Charge transfer with four strictly correlated electrons on 7 sites of a triangular lattice

A finite lattice model has four electrons, at most one per site. Along two unit vectors at 60°, the sites are A (0,0), B (1,0), C (2,0), D (5,0), E (4,1), F (5,1), G (4,2):

  A B C     D
           E F
            G

The Coulomb pair energy 120/r is rounded to w = 120, 69, 60, 45, 40, 35, 33, 30, 28, 26, 24, 23, 22 at squared distances r² = 1, 3, 4, 7, 9, 12, 13, 16, 19, 21, 25, 28, 31. For 0 ≤ x ≤ 0.7 the mean occupations are ρ = A 0.7 − x, B 0.3 + x, C 0.5, D 0.3 + x, E 0.6, F 0.6, G 1 − x. A plan is a mixture of configurations (lists of occupied sites) with these means, and V(x) is the least mean repulsion of any plan.

The pair energies are
    B   C  D   E   F   G
A 120  60 24  26  22  23
B     120 30  33  26  28
C         40  45  33  35
D            120 120  69
E                120 120
F                    120

Lower bounds. For a potential u on the sites, let c be the least of repulsion minus summed u over the 35 configurations. Averaging over a plan gives V(x) ≥ c + Σ u_i ρ_i(x), a line of slope u_B + u_D − u_A − u_G. Each u below is optimal at the stated x, and a configuration that attains c is in brackets.
1. At x = 0, u = (23, 41, 0, 73, 136, 120, 123) has c = 347 − 320 = 27 (ABEF) and Σuρ = 326.9 − 32x, so V ≥ 353.9 − 32x.
2. At x = 0.7, u = (0, 73, 35, 107, 115, 96, 47) has c = 353 − 295 = 58 (ABDE) and Σuρ = 245.1 + 133x, so V ≥ 303.1 + 133x.
3. Lines 1 and 2 cross at x ≈ 0.31, where u = (0, 71, 30, 61, 108, 101, 93) has c = 347 − 280 = 67 (ABEF) and Σuρ = 273 + 39x, so V ≥ 340 + 39x.
4. Lines 1 and 3 cross at x ≈ 0.20, where u = (23, 41, 0, 82, 136, 129, 123) has c = 347 − 329 = 18 (ABEF) and Σuρ = 335 − 23x, so V ≥ 353 − 23x.
5. Lines 2 and 3 cross at x ≈ 0.39, where u = (0, 71, 30, 100, 108, 101, 54) has c = 347 − 280 = 67 (ABEF) and Σuρ = 245.7 + 117x, so V ≥ 312.7 + 117x.
6. Lines 3 and 4 cross at x ≈ 0.21, where u = (0, 69, 28, 59, 108, 101, 95) has c = 347 − 278 = 69 (ABEF) and Σuρ = 272.8 + 33x, so V ≥ 341.8 + 33x.
7. Lines 2 and 5 cross at x = 0.6, where u = (0, 71, 33, 105, 113, 96, 47) has c = 353 − 289 = 64 (ABDE) and Σuρ = 241.7 + 129x, so V ≥ 305.7 + 129x.
8. Lines 5 and 7 cross at x ≈ 0.58, where u = (0, 70, 29, 102, 109, 102, 53) has c = 347 − 281 = 66 (ABEF) and Σuρ = 245.7 + 119x, so V ≥ 311.7 + 119x.

Upper bounds. At both ends, and wherever the highest line changes, a plan attains it:
x = 0: 0.4 ACFG + 0.2 ADEG + 0.2 BEFG + 0.1 ACEG + 0.1 BDEG costs 0.4·293 + 0.2·382 + 0.2·447 + 0.1·309 + 0.1·400 = 353.9.
Lines 1 and 4, x = 0.9/9 = 0.1: 0.4 ACFG + 0.3 BDEG + 0.1 ACEF + 0.1 ADEG + 0.1 BEFG costs 0.4·293 + 0.3·400 + 0.1·306 + 0.1·382 + 0.1·447 = 350.7.
Lines 4 and 6, x = 11.2/56 = 0.2: 0.4 BDEG + 0.3 ACFG + 0.2 ACEF + 0.1 BDFG costs 0.4·400 + 0.3·293 + 0.2·306 + 0.1·393 = 348.4.
Lines 6 and 3, x = 1.8/6 = 0.3: 0.3 ACEF + 0.3 BDEG + 0.2 BDFG + 0.1 ACDG + 0.1 BCFG costs 0.3·306 + 0.3·400 + 0.2·393 + 0.1·251 + 0.1·362 = 351.7.
Lines 3 and 5, x = 27.3/78 = 0.35: 0.35 ACEF + 0.25 BDEG + 0.25 BDFG + 0.15 BCDG costs 0.35·306 + 0.25·400 + 0.25·393 + 0.15·322 = 353.65.
Lines 5 and 8, x = 1/2 = 0.5: 0.4 BDEG + 0.3 BCDF + 0.2 ACEF + 0.1 BDFG costs 0.4·400 + 0.3·369 + 0.2·306 + 0.1·393 = 371.2.
Lines 8 and 7, x = 6/10 = 0.6: 0.4 BCDF + 0.4 BDEG + 0.1 ACEF + 0.1 BDEF costs 0.4·369 + 0.4·400 + 0.1·306 + 0.1·449 = 383.1.
Lines 7 and 2, x = 2.6/4 = 0.65: 0.4 BCDF + 0.35 BDEG + 0.15 BDEF + 0.05 ACDE + 0.05 BCEF costs 0.4·369 + 0.35·400 + 0.15·449 + 0.05·315 + 0.05·377 = 389.55.
x = 0.7: 0.4 BCDF + 0.3 BDEG + 0.2 BDEF + 0.1 BCDE costs 0.4·369 + 0.3·400 + 0.2·449 + 0.1·388 = 396.2.
Mixing neighbouring plans attains it in between, so V is exact throughout. Its greatest sag below its end-to-end chord is 21.4, and relative to that the largest gap was 37% with 2 lines, 16% with 3 or 4, 2.5% with 5, 0.93% with 6 and 0.78% with 7.

At a kink two potentials are optimal, so their difference stops a combination of counts n from fluctuating:
x | slope | in every optimal plan
0.1 | −32 → −23 | n(DF) = 1
0.2 | −23 → 33 | 56n(BC) + 5n(AD) = 61
0.3 | 33 → 39 | n(BCD) − n(G) = 1
0.35 | 39 → 117 | n(D) − n(G) = 0
0.5 | 117 → 119 | 3n(D) + 2n(EF) + n(A) = 5, and also n(DEF) = 2
0.6 | 119 → 129 | 10n(CE) + 9n(D) + 7n(B) + 6n(A) = 26, and also n(FG) = 1
0.65 | 129 → 133 | n(AFG) = 1
For any bias b between 39 and 117, V(x) − bx is least at x = 0.35.